A one-dimensional cluster ABC with contact forces

The real line holds one particle A of mass 1, one particle B of mass 2 and one particle C of mass 2. H = Σpᵢ²/2mᵢ + Σgᵢⱼδ(xᵢ − xⱼ) over three pairs (ħ = 1), where g(AB) = 1, g(AC) = −2 and g(BC) = −1. Is ABC stable, and where is the bottom E of its spectrum?

Decimal bounds, including those on the margin of stability, are rounded outwards (lower ones down, upper ones up). Percentages come from the printed bounds.

A pair of reduced mass μ has the cusp exp(−κ|x|), with κ = −μg: κ(AB) = −1 × 2/3 = −2/3, κ(AC) = 2 × 2/3 = 4/3 and κ(BC) = 1 × 1 = 1. So AC is bound at −½ × 4/3 × 2 = −4/3 and BC is bound at −½ × 1 × 1 = −1/2.

Hall–Post: the internal kinetic energy is the sum of the pairs' relative ones with weights (mᵢ + mⱼ)/5, and each weight divides that pair's energy. Dropping the AB repulsion leaves E ≥ −(4/3)/(3/5) − (1/2)/(4/5) = −205/72 ≥ −2.8473.

Barta: E is at least the least Hψ/ψ of any positive ψ. The product ψ of the three cusps cancels every δ, and decays in each gap at the rate a = Σκ of the pairs spanning it. With vᵢ = −∂ᵢ ln ψ/mᵢ, the three orderings up to reflection have
ordering | a | v | Hψ/ψ = −Σ½mv² | probability
ABC | 2/3, 7/3 | −2/3, −5/6, 7/6 | −2/9 − 25/36 − 49/36 = −41/18 | 1/10
ACB | 2/3, 1/3 | −2/3, 1/6, 1/6 | −2/9 − 1/36 − 1/36 = −5/18 | 7/10
BAC | 1/3, 7/3 | −1/6, −2, 7/6 | −1/36 − 2 − 49/36 = −61/18 | 1/5
The least value, in BAC, proves E ≥ −61/18 ≥ −3.3889. The probabilities go as 1/Πa, and averaging gives E ≤ −11/10 = −1.1000.

The v need not be a gradient. Squaring ∂ᵢ + mᵢvᵢ proves E ≥ −max Σ½mv² whenever the separation speeds of two neighbours, before and after their exchange, add up to at least −2g: −2 for AB, 4 for AC and 2 for BC. The optimum rounds to this, with v reversed and negated in mirror images.
ordering | v | Σ½mv²
ABC | −0.19, −0.83, 0.93 | 1.57185
ACB | −1.57, 0.27, 0.51 | 1.56545
BAC | −0.05, −1.41, 0.75 | 1.55905
In BAC, for instance, BA has −1.36 − 0.64 = −2 with ABC and AC has 2.16 + 1.84 = 4 with BCA. Hence E ≥ −1.57185.

For an upper bound, let the rate in a gap depend freely on the two groups that it separates: a = 1.2 for A–BC, 0.46 for B–AC and 1.9 for C–AB.
ordering | probability | v | Σ½mv² | contacts Σga
ABC | 0.1292 | −1.2, −0.35, 0.95 | 1.745 | 1.2 − 1.9 = −0.7
ACB | 0.5337 | −1.2, 0.37, 0.23 | 0.9098 | −2.4 − 0.46 = −2.86
BAC | 0.3371 | −0.23, −1.44, 0.95 | 1.992 | 0.46 − 3.8 = −3.34
The unrounded entries give E ≤ −1.3601, and sums of 3, 8 and 24 such functions give −1.3857, −1.4142 and −1.4178 (0.57 s).

Against E ≤ −1.4178, relative gaps are 101% for Hall–Post, 139% for Barta and 10% for the unrounded v, whose bound is −1.5643 (6 ms). Dropping the AB repulsion lowers that to −1.901. Uncertified, the optimum's multipliers (and the trial state) give probability 0.386 (0.492) to ACB, 0.400 (0.362) to BAC and 0.214 (0.146) to ABC, while ⟨δ⟩ is 0.08 (0.26) for AB, 1.21 (1.26) for AC and 0.79 (0.57) for BC.

Thresholds are −4/3 for B + AC, −1/2 for A + BC and 0 for C + AB. So ABC is stable, by at least 0.0844 and at most 0.2310, against B + AC.